Onsager's lower bound for Ts⁸⁺

The tennessine ion Ts⁸⁺ has 109 electrons and a fixed nucleus, with H = Σᵢ(−½∇ᵢ² − 117/rᵢ) + W (continuum, nonrelativistic, atomic units), where W sums 1/rᵢⱼ over 5886 pairs. Bound its lowest energy E by replacing W with a one-electron potential.

Bounds are rounded outwards (lower ones down, upper ones up). Gaps and percentages come from the printed numbers.

The Hartree–Fock determinant [Rn] 5f¹⁴ 6d⁹ ²D gives E ≤ −45386. Its repulsion, 16275, is a spherical Hartree energy of 16910 less X = 635 for exchange and self-interaction. Dropping W leaves hydrogenic shells with 2, 8, 18, 32 and 49 electrons, so E ≥ −117²(2/2 + 8/8 + 18/18 + 32/32 + 49/50) ≥ −68172.

Smear each electron into a unit cloud ∝ exp(−|x − xᵢ|²/s²). By Newton's theorem two clouds repel by at most 1/rᵢⱼ, and the 109 clouds minus any screening charge σ have positive Coulomb energy, a square that we drop. If σ is a sum of Gaussians with charges q and radii a,

W ≥ Σᵢu(rᵢ) − D,  u(r) = Σq erf(r/√(a² + s²))/r − 1/(√(2π)s),  D = ΣΣqq′/√(π(a² + a′²)).

The electrons are now independent, so E is at least the sum of the 109 lowest levels of −½∇² − 117/r + u, less D. One Gaussian, with q = 81.3, a = 0.18 and s = 0.046, makes u = 81.3 erf(r/√0.034516)/r − 1/(0.046√(2π)) and D = 81.3²/(0.18√(2π)) ≤ 14649.37. Sturm counts bound the levels from below, per electron: 1s² −6360.45, 2s² −1240.16, 2p⁶ −1236.20, 3s² −339.48, 3p⁶ −332.17, 3d¹⁰ −316.71, 4s² −109.57, 4p⁶ −102.94, 4d¹⁰ −88.58, 4f¹⁴ −63.48, 5s² −58.42, 5p⁶ −55.55, 5d¹⁰ −49.83, 5f¹⁴ −41.38, 6s² −38.83, 6p⁶ −37.39, 6d⁹ −34.56, so E ≥ −33209.60 − 14649.37 ≥ −47859.

Mean radii run from 0.013 to 1.3, so let each electron take, at each r, the allowed s that makes u largest. Each row refits the parameters (the first four rows start from the later ones), and its gap is measured from −45386.

Gaussians in σ | total charge | allowed widths | E ≥ | gap | gap/X | seconds
1 | 81.3 | 0.046 | −47859 | 2473 | 3.89 | 0.8
6 | 108.89 | 0.037 | −46793 | 1407 | 2.22 | 0.9
6 | 108.86 | 0.021, 0.08 | −46279 | 893 | 1.41 | 1
6 | 109 | 0.017, 0.043, 0.14 | −46140 | 754 | 1.19 | 1
1 | 82.3 | all | −47427 | 2041 | 3.21 | 0.6
2 | 99.4 | all | −46219 | 833 | 1.31 | 0.8
3 | 105.9 | all | −46036 | 650 | 1.02 | 2
4 | 107 | all | −46011 | 625 | 0.984 | 3
5 | 108.8 | all | −46006 | 620 | 0.976 | 3
6 | 108.9 | all | −46005 | 619 | 0.975 | 3

Of the first row's gap, more Gaussians alone remove 43%, free widths alone 17%, and both 75%.

With the single width 0.037, (q, a) = (0.79, 0.03), (3.9, 0.047), (11, 0.068), (33.2, 0.16), (37.4, 0.43), (22.6, 0.95) gives D ≤ 16107.65 and, per electron, the lower bounds 1s² −6254.52, 2s² −1168.51, 2p⁶ −1155.43, 3s² −324.55, 3p⁶ −312.67, 3d¹⁰ −285.90, 4s² −102.50, 4p⁶ −95.85, 4d¹⁰ −81.89, 4f¹⁴ −60.63, 5s² −36.12, 5p⁶ −33.05, 5d¹⁰ −27.03, 5f¹⁴ −18.93, 6s² −17.77, 6p⁶ −16.67, 6d⁹ −14.77, so E ≥ −30684.93 − 16107.65 ≥ −46793.

The last row's (q, a) = (1.5, 0.012), (4.7, 0.031), (12.4, 0.073), (31.4, 0.17), (36.8, 0.43), (22.1, 0.94) gives D ≤ 16777.07 (the unrounded sum of self-energies near 74.8, 284, 840, 2314, 1256, 207 and cross terms near 239, 284, 312, 145, 39.8, 829, 964, 453, 125, 2375, 1181, 328, 2820, 820, 888). At a few radii, with one term for each Gaussian and the smeared electron's self-energy last, adding the terms as rounded:

r | best s | u(r) | screened charge 117 − ru
0.01 | 0.0093 | 97 + 159 + 189 + 208 + 97 + 27 − 43 = 734 | 109.7
0.03 | 0.015 | 49 + 123 + 178 + 205 + 96 + 27 − 27 = 651 | 97.5
0.1 | 0.033 | 15.0 + 46.9 + 114.4 + 184.0 + 94.6 + 26.4 − 12.1 = 469.2 | 70.1
0.3 | 0.081 | 5.0 + 15.7 + 41.3 + 102.1 + 81.9 + 25.6 − 4.9 = 266.7 | 37.0
1 | 0.29 | 1.50 + 4.70 + 12.40 + 31.40 + 36.56 + 18.77 − 1.38 = 103.95 | 13.1
3 | 1.2 | 0.50 + 1.57 + 4.13 + 10.46 + 12.26 + 7.33 − 0.33 = 35.92 | 9.2

Its lowest levels, beside those of the bare nucleus:

subshell | electrons | −117²/2n² | level ≥ | running sum
1s | 2 | −6845 | −6124.57 | −12249.14
2s | 2 | −1711 | −1126.91 | −14502.96
2p | 6 | −1711 | −1101.13 | −21109.74
3s | 2 | −761 | −314.45 | −21738.64
3p | 6 | −761 | −300.68 | −23542.72
3d | 10 | −761 | −274.35 | −26286.22
4s | 2 | −428 | −95.66 | −26477.54
4p | 6 | −428 | −88.66 | −27009.50
4d | 10 | −428 | −75.27 | −27762.20
4f | 14 | −428 | −56.27 | −28549.98
5s | 2 | −274 | −28.53 | −28607.04
5p | 6 | −274 | −25.33 | −28759.02
5d | 10 | −274 | −19.38 | −28952.82
5f | 14 | −274 | −11.51 | −29113.96
6s | 2 | −190 | −8.88 | −29131.72
6p | 6 | −190 | −7.65 | −29177.62
6d | 9 | −190 | −5.55 | −29227.57

So E ≥ −29227.57 − 16777.07 ≥ −46005, and the gap of 619 is 1.4% of the upper bound's size and 3.8% of the repulsion. Deleting each Gaussian in turn, without refitting, costs 75, 378, 1390, 3960, 1924 and 250.

Evaluating each step in the determinant splits the gap (uncertified):

source | first row | last row
smearing | 890 | 268
square: clouds about their spherical mean | 551 | 345
square: that mean minus σ | 900 | 2
the rest: orbital relaxation, mesh and rounding | 132 | 4

The hole energy, u minus the potential of σ, stands in for exchange. Per electron:

orbital | ⟨r⟩ | s there | exchange | hole energy | ratio
1s | 0.013 | 0.010 | −41.5 | −63.2 | 1.5
2s | 0.054 | 0.022 | −17.7 | −30.6 | 1.7
2p | 0.045 | 0.019 | −17.7 | −34.0 | 1.9
3s | 0.13 | 0.039 | −9.50 | −17.1 | 1.8
3p | 0.12 | 0.037 | −9.38 | −18.0 | 1.9
3d | 0.11 | 0.035 | −9.28 | −19.0 | 2.0
4s | 0.27 | 0.073 | −5.26 | −9.64 | 1.8
4p | 0.26 | 0.070 | −5.11 | −9.88 | 1.9
4d | 0.26 | 0.070 | −4.87 | −10.1 | 2.1
4f | 0.23 | 0.062 | −4.53 | −10.3 | 2.3
5s | 0.52 | 0.14 | −2.86 | −5.26 | 1.8
5p | 0.53 | 0.14 | −2.71 | −5.22 | 1.9
5d | 0.55 | 0.15 | −2.41 | −5.01 | 2.1
5f | 0.60 | 0.16 | −1.88 | −4.53 | 2.4
6s | 1.0 | 0.29 | −1.20 | −2.42 | 2.0
6p | 1.1 | 0.32 | −1.07 | −2.28 | 2.1
6d | 1.3 | 0.40 | −0.810 | −1.94 | 2.4

Summed over the determinant's electrons, hole energies overshoot exchange by 43, 124, 164, 170, 83 and 20 in shells n = 1, 2, 3, 4, 5 and 6. The gap is 123 times the 6d orbital's binding energy, 5.04, far too coarse for ionization energies.